Effective mass along ∇x from the ground state's density, in an oblique lattice with plane group p2

In the infinite continuum, H = −∇² + (∇²√ρ)/√ρ has ground state √ρ, where

ρ = 1 + 0.6 C₁ − 0.3 C₂
C₁ = cos x
C₂ = cos y

The coordinates are the phases of the reciprocal basis vectors, in which ∇² = ∂x² + 0.5∂x∂y + 2∂y². For small k along ∇x the lowest band is φ|k|². Bound φ = m/m*, which is also a mean-field condensate's superfluid fraction at this density.

Bounds are rounded outwards (lower ones down, upper ones up). Percentages come from the printed numbers.

For periodic u, the state √ρ exp(iκ(x + u)) has energy κ²J, where J = ⟨ρ|∇(x + u)|²⟩ is a mean over the cell. The best u is exact to order κ², so φ = min J. Term by term, 0.1 ≤ ρ ≤ 1.9, so φ ≥ 0.1. By Cauchy–Schwarz, any conserved current also gives a lower bound. A uniform one gives φ ≥ 1/⟨1/ρ⟩ ≥ 0.66. At fixed x, ρ averages to 1 + 0.6 cos x, so the best u(x) gives the harmonic mean of that, φ ≤ 0.81.

Any u has a residual r = ∇·ρ∇(x + u), and correcting it would lower J by exactly ⟨r (−∇·ρ∇)⁻¹ r⟩. Replacing ρ there by its extremes puts the minimum between J − R/0.1 and J − R/1.9, where R = ⟨r (−∇²)⁻¹ r⟩. These six waves are needed, with −∇²f = tf:

wave | t | mean square
f₁ = sin x | 1 | 1/2
f₂ = sin y | 2 | 1/2
f₃ = sin(x − y) | 2.5 | 1/2
f₄ = sin(x + y) | 3.5 | 1/2
f₅ = sin 2x | 4 | 1/2
f₆ = sin 2y | 8 | 1/2

∇x·∇C₁ = −f₁ and ∇x·∇C₂ = −0.25 f₂. So u = 0 has r = −0.6 f₁ + 0.075 f₂ and R = 0.6²×(1/2)/1 + 0.075²×(1/2)/2 ≈ 0.1814, giving −0.82 ≤ φ ≤ 0.91, which gains nothing from below. Next vary u in f₁ and f₂.

−∇·(C₁∇f₁) = f₅
−∇·(C₂∇f₁) = (3/8) f₃ + (5/8) f₄
−∇·(C₁∇f₂) = −(7/8) f₃ + (9/8) f₄
−∇·(C₂∇f₂) = 2 f₆

With coefficients c₁ and c₂, J = 1 + 0.6 c₁ − 0.075 c₂ + 0.5 c₁² + c₂². Near its minimum, u = −0.6 f₁ + 0.04 f₂ has J ≈ 0.819 and
r = −0.005 f₂ − 0.0465 f₃ − 0.1395 f₄ + 0.36 f₅ + 0.024 f₆.
Then R ≈ 0.0195 (its largest parts being 83% from f₅, 14% from f₄ and 2.2% from f₃), so 0.62 ≤ φ ≤ 0.81. The best u has the symmetry of ∇x·∇ρ, and all such waves up to a cutoff give:

symmetrized waves in u | J ≤ | φ ≥ | φ ≤ | width/(1 − φ) | time
2 with t ≤ 2 | 0.82 | 0.62 | 0.81 | 91% | 5 ms
5 with t ≤ 4 | 0.797 | 0.759 | 0.795 | 17% | 0.6 ms
11 with t ≤ 9.5 | 0.7923 | 0.7829 | 0.7918 | 4.2% | 0.6 ms
25 with t ≤ 20.5 | 0.7907 | 0.7894 | 0.7907 | 0.62% | 0.5 ms
58 with t ≤ 50 | 0.790420 | 0.790346 | 0.790416 | 0.033% | 1 ms
128 with t ≤ 112.5 | 0.7904037 | 0.7904023 | 0.7904036 | 0.00062% | 6 ms

So 1.2651764 ≤ m*/m ≤ 1.2651786. Second order in ρ − 1 gives 1 − 0.1814, which is provably too high, by about 13% of 1 − φ. Along ∇y, φ lies in [0.938, 0.939], so that direction is lighter.

Changing the modulation gives:

ρ | second order | certified φ
1 + 0.3 C₁ − 0.15 C₂ | 0.955 | [0.953, 0.954]
1 − 0.3 C₂ | 0.999 | [0.998, 0.999]
1 + 0.6 C₁ | 0.820 | [0.799, 0.801]